The three lowest ³P° levels of Be²⁺, with the repulsion screened at κ = 2

Two electrons move in continuous space around a fixed nucleus of charge 4. In atomic units,
H = p₁²/2 + p₂²/2 − 4/r₁ − 4/r₂ + exp(−2r₁₂)/r₁₂.
The ³P° sector has L = 1, odd parity and antisymmetry in the positions of 1 and 2. Its continuum starts at E∞ = −8, the 1s energy of Be³⁺. Enclose its lowest levels E₁ ≤ E₂ ≤ E₃, relative to the binding energies Bₖ = E∞ − Eₖ, taking the bound on E₄ from a homotopy.

Bounds and the final ranges are rounded outwards (lower ends down, upper ends up), but Ritz values along the path to the nearest. Gaps, shortfalls and margins come from the printed numbers, unless stated otherwise.

The start. Dropping exp(−2r₁₂)/r₁₂ leaves the hydrogenic H(0), whose lowest ³P° levels are at least −10.0000 (1s2p), −8.8889 (1s3p), −8.5000 (1s4p), −8.3200 (1s5p), −8.2223 (1s6p), −8.1633 (1s7p), −8.1250 (1s8p), −8.0988 (1s9p) and −8.0800 (1s10p).

The homotopy. H(t) = H(0) + t × exp(−2r₁₂)/r₁₂ increases with t, so a lower bound on a level holds for all later t. Each step picks a t at which level j is still under the known bound ρ on level j + 1, and bounds level j by Temple's inequality, Eⱼ ≥ ⟨H⟩ − σ²/(ρ − ⟨H⟩), for a function of 161 terms with variance σ². It starts from H(0)'s level 6, and rounds each bound down:
t | known | ⟨H(t)⟩ | σ² | new
1 | E₆ ≥ −8.1633 | −8.21835 | 6.51e-6 | E₅ ≥ −8.2185
1 | E₅ ≥ −8.2185 | −8.30041 | 0.00106 | E₄ ≥ −8.3134
So the index falls from 6 to 4, and that level's Ritz value at t = 1 is −8.3133.

The lowest Ritz values along the path, in the homotopy's space of 161 terms:
t | E₁ | E₂ | E₃ | E₄ | E₅
0 | −10.0000 | −8.8889 | −8.5000 | −8.3200 | −8.2222
0.25 | −9.9639 | −8.8804 | −8.4966 | −8.3183 | −8.2212
0.5 | −9.9293 | −8.8721 | −8.4933 | −8.3166 | −8.2203
0.75 | −9.8961 | −8.8639 | −8.4900 | −8.3150 | −8.2193
1 | −9.8643 | −8.8559 | −8.4867 | −8.3133 | −8.2184

Temple and Lehmann. Take the bound on E₄ as ρ = −8.3134. No level lies between E₃ and ρ, so (H − E₃)(H + 8.3134) ≥ 0. Any ψ with ⟨H⟩ < −8.3134 and variance σ² then gives E₃ ≥ ⟨H⟩ − σ²/(−8.3134 − ⟨H⟩). Temple's bound uses the third Rayleigh–Ritz function, and Lehmann's the function that maximizes the right-hand side, among
ψ = [w₂P(Ω) + w₁P(Ω − 2)] exp(−4r₁ − 0.98r₂) + w₂P(Ω − 2) exp(−6r₁ − 6r₂) − (1 ↔ 2),
where wⱼ = xⱼ + iyⱼ, and each P(n) is any polynomial of degree n in r₁, r₂, r₁₂ (absent for n < 0). The table gives the Ritz upper bound, that function's variance, the two lower bounds, and the gap from Lehmann to Ritz.
Ω | terms | Ritz | σ² | Temple | Lehmann | gap/B₃ | seconds
1 | 4 | −1.20 | 27.0 | – | – | – | 0.02
2 | 12 | −8.486 | 0.00990 | −8.544 | −8.517 | 0.064 | 0.08
3 | 28 | −8.4865 | 0.00438 | −8.512 | −8.4938 | 0.015 | 0.2
4 | 55 | −8.48669 | 0.00101 | −8.4926 | −8.4889 | 0.0045 | 0.4
5 | 96 | −8.48671 | 1.69e-4 | −8.48769 | −8.48700 | 6.0e-4 | 0.7
6 | 154 | −8.486713 | 2.28e-5 | −8.48685 | −8.486761 | 9.9e-5 | 2
Up to Ω = 1 the Ritz value exceeds −8.3134, so no lower bound is given. Interval arithmetic certifies −8.486761 ≤ E₃ ≤ −8.486713, and the upper bound gives the scale B₃ ≈ 0.4867.

A certificate of 10 terms:
ψ = (1 − 0.88r₂ + 0.022r₁₂ + 0.11r₂² − 0.0064r₁₂² + 0.013r₂³ + 0.00084r₂r₁₂²) w₂ exp(−4r₁ − 0.98r₂) + (−0.077 − 0.33r₂ + 0.42r₁₂) w₂ exp(−6r₁ − 6r₂) − (1 ↔ 2)
has ⟨H⟩ ≈ −8.48472 and σ² ≈ 0.00191. Subtracting 0.00191/0.17132 gives E₃ ≥ −8.4959, which is 0.019 B₃ short of the upper bound. Refitting without each term in turn, with unrounded coefficients, multiplies the shortfall by 8.8, 5.4, 1.3, 1.6, 1.2, 2.0, 1.2, 1.1, 1.2, 1.6.

Uncertified moments of three trial functions for E₃, where a cusp is the mean logarithmic slope of ψ at contact:
function | Ritz, Ω = 2 | Lehmann, Ω = 2 | Ritz, Ω = 6
⟨r₁⟩ = ⟨r₂⟩ | 3.107 | 3.116 | 3.140
⟨r₁₂⟩ | 5.858 | 5.876 | 5.923
⟨1/r₁₂⟩ | 0.2404 | 0.2383 | 0.2331
cusp in r₁ (Kato's value: −4) | −3.998 | −3.999 | −4.000

Level 2. The lower bound on E₃, rounded down, now serves as ρ = −8.487, with
ψ = [w₂P(Ω) + w₁P(Ω − 2)] exp(−4r₁ − 1.7r₂) + w₂P(Ω − 2) exp(−6r₁ − 6r₂) − (1 ↔ 2).
Ω | terms | Ritz | σ² | Temple | Lehmann | gap/B₂ | seconds
1 | 4 | −8.654 | 0.553 | −12.0 | −9.9 | 1.5 | 0.04
2 | 12 | −8.844 | 0.0785 | −9.07 | −8.888 | 0.051 | 0.1
3 | 28 | −8.8552 | 0.00984 | −8.882 | −8.8587 | 0.0041 | 0.1
4 | 55 | −8.85588 | 6.24e-4 | −8.8576 | −8.85641 | 6.2e-4 | 0.3
5 | 96 | −8.855905 | 5.39e-5 | −8.85606 | −8.855973 | 7.9e-5 | 0.6
6 | 154 | −8.8559060 | 4.96e-6 | −8.855920 | −8.8559146 | 1.0e-5 | 2
At Ω = 2, by the unrounded values, Lehmann gives up about 0.0068 in ⟨H⟩ to cut σ² from 0.0785 to 0.0175. So −8.8559146 ≤ E₂ ≤ −8.8559060, and the upper bound gives the scale B₂ ≈ 0.8559.

A certificate of 9 terms:
ψ = (1 − 0.37r₂ + 0.13r₁₂ − 0.057r₁₂² − 0.11r₂³ − 0.041r₂²r₁₂ + 0.032r₂r₁₂²) w₂ exp(−4r₁ − 1.7r₂) + (−0.068 − 0.093r₁) w₂ exp(−6r₁ − 6r₂) − (1 ↔ 2)
has ⟨H⟩ ≈ −8.85449 and σ² ≈ 0.00275. Subtracting 0.00275/0.36749 gives E₂ ≥ −8.8620, which is 0.0071 B₂ short of the upper bound. Refitted without each term in turn, the shortfall grows by factors of 43, 7.8, 4.2, 2.6, 11, 1.4, 1.7, 1.2, 1.1.

What mattered for E₂. With the space at Ω = 5 restricted in one way at a time, the unrounded bounds lie this far from the unrounded Ritz value at Ω = 6, in units of B₂:
restriction | terms | Ritz above | Lehmann below
full space | 96 | 1.1e-6 | 7.8e-5
without exp(−6r₁ − 6r₂) | 76 | 5.8e-6 | 4.0e-4
no r₁₂ in P | 41 | 2.0e-4 | 0.014
even powers of r₁₂ in P | 60 | 5.4e-5 | 0.0087
P linear in r₁₂ | 68 | 1.1e-5 | 0.0017
P quadratic in r₁₂ | 84 | 1.7e-6 | 2.1e-4
only the factor w₂ | 76 | 1.2e-6 | 8.2e-5

Level 1. The lower bound on E₂, rounded down, now serves as ρ = −8.86, with
ψ = [w₂P(Ω) + w₁P(Ω − 2)] exp(−4r₁ − 2.5r₂) + w₂P(Ω − 2) exp(−6r₁ − 6r₂) − (1 ↔ 2).
Ω | terms | Ritz | σ² | Temple | Lehmann | gap/B₁ | seconds
0 | 1 | −9.65 | 0.900 | −10.8 | −10.8 | 0.62 | 0.01
1 | 4 | −9.851 | 0.0953 | −9.948 | −9.893 | 0.023 | 0.02
2 | 12 | −9.8638 | 0.00895 | −9.8728 | −9.8663 | 0.0013 | 0.08
3 | 28 | −9.864239 | 9.05e-4 | −9.86515 | −9.86465 | 2.2e-4 | 0.1
4 | 55 | −9.864254 | 1.12e-4 | −9.86437 | −9.864338 | 4.5e-5 | 0.3
5 | 96 | −9.8642556 | 1.90e-5 | −9.864275 | −9.864270 | 7.7e-6 | 0.7
6 | 154 | −9.86425578 | 2.57e-6 | −9.8642584 | −9.8642577 | 1.0e-6 | 2
At Ω = 2, by the unrounded values, Lehmann gives up about 8.9e-4 in ⟨H⟩ to cut σ² from 0.00895 to 0.00323. So −9.8642577 ≤ E₁ ≤ −9.86425578, and the upper bound gives the scale B₁ ≈ 1.864.

A certificate of 8 terms:
ψ = (1 + 0.52r₂ + 0.23r₁₂ + 0.37r₂² − 0.079r₁r₂ + 0.08r₁r₁₂ − 0.12r₁₂² + 0.02r₁₂³) w₂ exp(−4r₁ − 2.5r₂) − (1 ↔ 2)
has ⟨H⟩ ≈ −9.86310 and σ² ≈ 0.00270. Subtracting 0.00270/1.0031 gives E₁ ≥ −9.8658, which is 8.3e-4 B₁ short of the upper bound. Refitted without each term in turn, the shortfall grows by factors of 320, 21, 9.5, 15, 1.9, 2.0, 3.5, 1.8.

Where the slack in E₁ is. By quadrature, each range of the larger distance holds these shares of the Ritz function's probability and variance:
max(r₁, r₂) | probability at Ω = 5 | σ² at Ω = 2 | σ² at Ω = 5
below 0.1 | < 0.1% | 2.8% | 0.5%
0.1 to 0.4 | 1.1% | 49.7% | 14.6%
0.4 to 1 | 30.1% | 28.7% | 64.8%
1 to 4 | 68.7% | 18.4% | 19.7%
above 4 | 0.1% | 0.4% | 0.4%

What the starting level buys:
start at t = 0 | steps in t | E₄ ≥ | margin over E₃'s upper bound, in B₃
E₄ ≥ −8.32 | none | −8.32 | 0.34
E₅ ≥ −8.2223 | 1 | −8.3135 | 0.36
E₆ ≥ −8.1633 | 1, 1 | −8.3134 | 0.36
E₇ ≥ −8.125 | 1, 1, 1 | −8.3134 | 0.36
E₈ ≥ −8.0988 | 1, 1, 1, 1 | −8.3134 | 0.36
E₉ ≥ −8.08 | 1, 1, 1, 1, 1 | −8.3134 | 0.36

What follows. One unit of energy is about 27.211 eV, and the approximate values come from the lower ends. The last 2 columns show how far each lower bound falls short of the best upper one, divided by that level's scale.
k | Bₖ | ≈ Bₖ in eV | H(0) | Lehmann
1 | 1.86425578 to 1.86425770 | 50.7 | 0.073 | 1.0e-6
2 | 0.8559060 to 0.8559146 | 23.3 | 0.039 | 1.0e-5
3 | 0.486713 to 0.486761 | 13.2 | 0.027 | 9.9e-5
The fourth ³P° level is bound by at most 0.32.